Temple and Schur bounds for Cr₄ as a square

All 4 sites are Cr³⁺ (s = 3/2). H = Σ J Sᵢ·Sⱼ over 4 bonds (model values, cm⁻¹):
J = 10 on 1–2, 1–4, 3–4
J = 9 on 2–3
Bound E(S), the lowest energy of total spin S, and find the ground state's spin.

Bounds are rounded outwards (lower ones down, upper ones up), and the terms of Schur's sum are rounded up. Errors and differences come from the printed numbers.

With S(…) summing spins, H is H₀ = 10 S(1,3)·S(2,4) plus V = −S₂·S₃. If S(1,3) and S(2,4) have spins a and b, H₀ has Kambe's levels ε = −5 a(a+1) − 5 b(b+1) + 5 S(S+1). Also −S₂·S₃ ≥ −(3/2)×(3/2) = −2.25.

By Weyl, a sector's nth level is at least its nth ε − 2.25; ρ is this bound for n = 2. Its first Kambe state has ⟨H⟩ = η ≥ E, where each bond of V adds J × projection factors × the dot product of the groups it joins. V's squared elements w to other states follow from 6j symbols, and only nonzero ones are listed. Temple gives E ≥ η − Σw/(ρ − η) if η < ρ. The Schur complement gives E ≥ L if L < ρ and Σ w/(ε − 2.25 − L) ≤ η − L.

S = 0, 4 multiplets: (a, b) = (3, 3) at ε = −120, (2, 2) at −60, (1, 1) at −20, (0, 0) at 0.
  η = −120 − 1×(1/2)×(1/2)×(−12) = −117, and ρ = −62.25.
  To (2, 2) at −60: w = 63/80 = 0.7875
  Temple: E ≥ −117 − 0.7875/54.75 ≥ −117.01439.
  Schur: L = −117.01438 works, as 0.7875/54.76438 ≤ 0.01437979 ≤ 0.01438.

S = 1, 9 multiplets: (a, b) = (3, 3) at ε = −110, (2, 3) at −80, (3, 2) at −80, (2, 2) at −50, …
  η = −110 − 1×(1/2)×(1/2)×(−11) = −107.25, and ρ = −82.25.
  To (2, 3) at −80: w = 1/4 = 0.25
  To (3, 2) at −80: w = 1/4 = 0.25
  To (2, 2) at −50: w = 7/10 = 0.7
  Temple: E ≥ −107.25 − 1.2/25 ≥ −107.2980.
  Schur: L = −107.2827 works, as 0.25/25.0327 + 0.25/25.0327 + 0.7/55.0327 ≤ 0.00999 + 0.00999 + 0.01272 = 0.0327 ≤ 0.0327.

Diagonalization certifies −117.0134642 ≤ E(0) ≤ −117.0134641. Errors from that upper end, relative to η − E ≈ −117 + 117.0134641 = 0.0134641, with Schur and Ritz keeping the lowest Kambe states exactly:
  Weyl: ≥ −122.25 (38893%)
  Temple: ≥ −117.01439 (6.9%)
  1 state: ≥ −117.01438 (6.8%), ≤ −117 (100%)
  2 states: ≥ −117.0134643 (<0.01%), ≤ −117.0134584 (0.042%)
With the true second level, about −58.54812, in place of ρ, Temple's formula would give −117 − 0.7875/58.45188 ≈ −117.0134726, an error of 0.063%.

For other spins Weyl gives E(2) ≥ −92.25 from (3, 3), E(3) ≥ −62.25 from (3, 3), E(4) ≥ −22.25 from (3, 3), and no less for the rest. So S = 0 is lowest, by between −107.2827 + 117.0134641 = 9.7307641 and −107.25 + 117.0134642 = 9.7634642 cm⁻¹.